The vertical singlet–triplet gap of 1,2-dichlorobenzene, by partitioning

1,2-Dichlorobenzene, C₆H₄Cl₂, has the SMILES Clc1ccccc1Cl, whose order numbers its heavy atoms. It is held planar, with these (y, z) in Å and their images under y → −y: Cl1 (−1.58, 2.59), C2 (−0.70, 1.12), C3 (−1.39, −0.09), C4 (−0.70, −1.30). Hydrogens lie on the outer bisectors, with C–H = 1.09 Å. Ĥ is the Coulomb Hamiltonian of 10 π electrons (64 more are frozen) in 8 orbitals: π₁² π₂² π₃² π₄² π₅² of Hartree–Fock (RHF) in cc-pVDZ, and the 3 virtual π combinations closest to the STO-3G space. Its rounded integrals define a finite-basis problem, not the continuum one. Energies are in mEh, with totals counted from E(RHF) = −1148.555 Eh. The Fock levels are π₁ −575 (22% each on C2 and C7), π₂ −492 (43% each on Cl1 and Cl8), π₃ −471 (24% each on Cl1 and Cl8), π₄ −353 (31% each on C3 and C6), π₅ −339 (20% each on C2 and C7), π₆ 204 (25% each on C2 and C7), π₇ 213 (33% each on C3 and C6) and π₈ 434 (19% each on C4 and C5). Percentages are uncertified weights of orbitals on atoms and, below, of vectors in excitations i → a of the RHF determinant (only the largest are listed). The active orbitals are then relaxed to minimize the mean energy of the two states below (CASSCF), and keep their names.

Bound G = E(triplet) − E(singlet) between the lowest states of each spin in these orbitals (labels in C₂v), from growing sets of perturbatively selected configurations. Bounds are rounded outwards. Widths are taken from the printed bounds; other table entries, intermediate steps and diagnostics use unrounded values.

As an exception, the bounds on G come from the printed bounds on the two energies. The Ritz bound U is rounded up.

Each set starts from the heaviest configuration in its spin's lowest state, as found by an untimed diagonalization. The kept configurations give a Ritz bound U, with residual r. Replacing Ĥ's block among the others by anything smaller gives a lower bound, as a small Schur complement. Two choices are a flat floor q, and a scaled diagonal U + κ(D − U), with D each configuration's mean energy. The best q and κ are found from that whole block, and proved by Cholesky factorizations. For small r, the scaled bound is usually about U − e₂/κ, where e₂ = Σr²/(D − U) is the second-order correction.

The singlet (600 ¹A₁ states) starts from RHF's occupations. Its largest second-order terms are 14.1 (π₄ π₅ → π₆ π₇), 9.40 (π₄² → π₇²) and 7.92 (π₅² → π₆²). With a residual norm of 221.95 and q = 108, the flat bound is 55.07 − √(52.93² + 221.95²) ≈ −174.
kept | ms | U | ‖r‖ | q | flat bound | e₂ | κ | scaled bound | state that limits κ
1 | 88 | 2.2 | 222 | 108 | −173.1 | 66.7 | 0.22 | −150.5 | 32% π₅ → π₇
5 | 84 | −26.9 | 194 | 109 | −176.5 | 38.0 | 0.26 | −135.9 | 31% π₄ → π₆
16 | 82 | −49.1 | 147 | 122 | −149.7 | 19.4 | 0.32 | −107.1 | 31% π₅ → π₇
51 | 75 | −66.4 | 81.4 | 176 | −105.7 | 4.50 | 0.47 | −77.7 | 31% π₅ → π₇
123 | 100 | −70.4 | 44.5 | 199 | −82.2 | 1.13 | 0.54 | −72.9 | 33% π₄ → π₆
271 | 230 | −71.68 | 19.1 | 274 | −73.11 | 0.178 | 0.66 | −71.98 | 9.2% π₁ π₂² π₃ → π₆² π₇²
With 123 kept, the scaled bound is 1.0 under the uncertified −71.895, and the flat one 10. Plain U − e₂ is no bound: with 1 kept it gives −64.5, above that −71.895.

The triplet (768 ³B₂ states) starts from π₅ → π₆. Left outside is a state that is 82% π₄ → π₇, too low for a useful κ. With a residual norm of 228.21 and q = 91, the flat bound is 137.03 − √(46.03² + 228.21²) ≈ −95.8.
kept | ms | U | ‖r‖ | q | flat bound | e₂ | κ | scaled bound | state that limits κ
1 | 94 | 183.1 | 228 | 91 | −95.8 | – | – | – | 82% π₄ → π₇
6 | 180 | 154.9 | 228 | 242 | −38.5 | 79.2 | 0.20 | −19.4 | 22% π₅ → π₈
19 | 140 | 107.8 | 180 | 292 | −10.0 | 30.8 | 0.34 | 29.3 | 14% π₄ π₅ → π₇²
60 | 150 | 83.3 | 125 | 314 | 15.8 | 12.5 | 0.41 | 49.9 | 18% π₄ π₅ → π₇²
154 | 170 | 70.4 | 64.6 | 342 | 49.7 | 2.77 | 0.54 | 64.6 | 21% π₅ → π₈
346 | 380 | 67.42 | 24.3 | 383 | 64.84 | 0.319 | 0.65 | 66.88 | 11% π₄ π₅ → π₇²
With 154 kept, the scaled bound is 2.4 under the uncertified 67.044, and the flat one 17. Plain U − e₂ is no bound: with 6 kept it gives 75.7, above that 67.044. Ignoring the signs outside the kept 154, as Gershgorin's discs do, would cut κ from 0.54 to −0.47.

Factorizations show that no other symmetry of either spin in this space falls below its bound. Row by row, with the better lower bound, G lies in [−98.0, 333.6], [7.5, 290.8], [78.4, 214.9], [116.3, 161.0], [135.0, 143.3] and [138.56, 139.40]. The last is [3.770, 3.794] eV, with a width of 0.60% of the uncertified |G| = 138.9 mEh. In this space the singlet is lower, as row 2 is the first to show.